Heisenberg complete graph of five spins with a mode that reaches two spins

With Pauli matrices X, Y, Z, and no cut-off on the quanta, whose energy is the unit,
H = h + a†a + gV(a + a†), g = 0.5,
h = 0.5(Z₁ + Z₂ + Z₃ + Z₄ + Z₅) + X₁X₂ + Y₁Y₂ + Z₁Z₂ + X₁X₃ + Y₁Y₃ + Z₁Z₃ + X₁X₄ + Y₁Y₄ + Z₁Z₄ + X₁X₅ + Y₁Y₅ + Z₁Z₅ + X₂X₃ + Y₂Y₃ + Z₂Z₃ + X₂X₄ + Y₂Y₄ + Z₂Z₄ + X₂X₅ + Y₂Y₅ + Z₂Z₅ + X₃X₄ + Y₃Y₄ + Z₃Z₄ + X₃X₅ + Y₃Y₅ + Z₃Z₅ + X₄X₅ + Y₄Y₅ + Z₄Z₅,
V = Z₃ + Z₄.
Enclose the lowest energy E.

Bounds, which may include a small safety margin, are rounded outwards (lower ones down, upper ones up). Gaps come from the printed numbers.

h has the lowest level −6.500. With |A|² = A†A, dropping |a + gV|² leaves h − 0.25V² ≥ −7.202, where
V² = 2 + 2Z₃Z₄.
The bound ignores the commutators
C = [h, V] = −2i(X₁Y₃ − Y₁X₃ + X₁Y₄ − Y₁X₄ + X₂Y₃ − Y₂X₃ + X₂Y₄ − Y₂X₄ − X₃Y₅ + Y₃X₅ − X₄Y₅ + Y₄X₅),
D = [V, C] = −4(X₁X₃ + Y₁Y₃ + X₁X₄ + Y₁Y₄ + X₂X₃ + Y₂Y₃ + X₂X₄ + Y₂Y₄ + X₃X₅ + Y₃Y₅ + X₄X₅ + Y₄Y₅),
C†C = 48 + 16(X₁X₂ + Y₁Y₂ + X₁X₅ + Y₁Y₅ + X₂X₅ + Y₂Y₅) − 8(Z₁Z₃ + Z₁Z₄ + Z₂Z₃ + Z₂Z₄ + Z₃Z₅ + Z₄Z₅) + 24(X₃X₄ + Y₃Y₄) + 16(X₁X₂Y₃Y₄ + Y₁Y₂X₃X₄ + X₁Y₃Y₄X₅ + Y₁X₃X₄Y₅ + X₂Y₃Y₄X₅ + Y₂X₃X₄Y₅) − 8(X₁Y₂X₃Y₄ + X₁Y₂Y₃X₄ + Y₁X₂X₃Y₄ + Y₁X₂Y₃X₄ + X₁X₃Y₄Y₅ + X₁Y₃X₄Y₅ + Y₁X₃Y₄X₅ + Y₁Y₃X₄X₅ + X₂X₃Y₄Y₅ + X₂Y₃X₄Y₅ + Y₂X₃Y₄X₅ + Y₂Y₃X₄X₅).

Eigenstates have ⟨[H, Va]⟩ = ⟨(C − V)a − gV²⟩ = 0. Adding cg times this and its adjoint turns the square into |a + g(1 − c)V − gcC|², and leaves h − g²[(1 + c²)V² − c(1 − c)D + c²C†C]. Its lowest level, a lower bound on E for any c, is at least −7.137 at c = 0.03, −7.106 at 0.05, −7.067 at 0.1, −7.086 at 0.15 and −7.161 at 0.2 (near the best of eleven values tried, 10 ms in all). For c = 0.1 the operator is
h − 0.2525V² + 0.0225D − 0.0025C†C = −0.625 + 0.5(Z₁ + Z₂ + Z₃ + Z₄ + Z₅) + 0.96(X₁X₂ + Y₁Y₂ + X₁X₅ + Y₁Y₅ + X₂X₅ + Y₂Y₅) + Z₁Z₂ + Z₁Z₅ + Z₂Z₅ + 0.91(X₁X₃ + Y₁Y₃ + X₁X₄ + Y₁Y₄ + X₂X₃ + Y₂Y₃ + X₂X₄ + Y₂Y₄ + X₃X₅ + Y₃Y₅ + X₄X₅ + Y₄Y₅) + 1.02(Z₁Z₃ + Z₁Z₄ + Z₂Z₃ + Z₂Z₄ + Z₃Z₅ + Z₄Z₅) + 0.94(X₃X₄ + Y₃Y₄) + 0.495Z₃Z₄ − 0.04(X₁X₂Y₃Y₄ + Y₁Y₂X₃X₄ + X₁Y₃Y₄X₅ + Y₁X₃X₄Y₅ + X₂Y₃Y₄X₅ + Y₂X₃X₄Y₅) + 0.02(X₁Y₂X₃Y₄ + X₁Y₂Y₃X₄ + Y₁X₂X₃Y₄ + Y₁X₂Y₃X₄ + X₁X₃Y₄Y₅ + X₁Y₃X₄Y₅ + Y₁X₃Y₄X₅ + Y₁Y₃X₄X₅ + X₂X₃Y₄Y₅ + X₂Y₃X₄Y₅ + Y₂X₃Y₄X₅ + Y₂Y₃X₄X₅).

The adiabatic bound works with the coordinate q = (a + a†)/2 instead. The zero-point energy of an oscillator of frequency κ gives a†a ≥ (1 − κ²)q² − (1 − κ)/2, and what is left can be minimized at each q. The lowest level of h + qV is concave in q, so it lies above its chords, and its slope is at most 2 in size. At q = −1.2, −1, …, 1.2 it is at least −7.731, −7.477, −7.24, −7.021, −6.823, −6.648, −6.501, −6.773, −7.056, −7.35, −7.653, −7.965, −8.284. With κ = 0.35 the worst piece is −6.405 − 1.56q + 0.8775q² − 0.325, at q ≈ 0.889, so E ≥ −7.424. A finer and wider grid gives −7.422 at κ = 0.35, and a coherent state at q = 0.75 gives E ≤ −7.013.

Ritz gives −6.865 with 1 quantum, −6.988 with 2, −7.0358 with 4 and −7.0380817 with 8. From below, E ≥ x if every 32×32 pivot Fₙ = h + n − x − (n + 1)g²VFₙ₊₁⁻¹V is positive, where a completed square shows Fₙ ≥ n/2 for large n. With that and Ritz at 18 quanta, E is in [−7.0380823, −7.0380822] (70 ms). Relative to the shift from h's level (≈ 0.538) the gaps are 30% (square), 5.4% (commutator) and 71% (adiabatic).

uncertified means | h | V² | D | C†C
lowest level at c = 0 | −6.47 | 2.94 | 10.00 | 32.00
at c = 0.1 | −6.45 | 3.01 | 9.77 | 32.00
Ritz state, with ⟨a†a⟩ ≈ 0.58 | −6.42 | 3.03 | 9.60 | 32.00

As g varies, with the lower bounds on the left:
g | square | commutator (c) | adiabatic (κ) | E | coherent state
0.125 | −6.542 | −6.533 (0.1) | −6.678 (0.82) | [−6.530, −6.529] | −6.528
0.25 | −6.669 | −6.632 (0.1) | −6.881 (0.65) | [−6.623, −6.622] | −6.615
0.375 | −6.887 | −6.806 (0.1) | −7.123 (0.5) | [−6.788, −6.787] | −6.771
0.5 | −7.202 | −7.067 (0.1) | −7.422 (0.35) | [−7.039, −7.038] | −7.013
0.75 | −8.163 | −7.923 (0.1) | −8.311 (0.15) | [−7.879, −7.878] | −7.846
1 | −9.624 | −9.361 (0.1) | −9.747 (0.05) | [−9.288, −9.287] | −9.261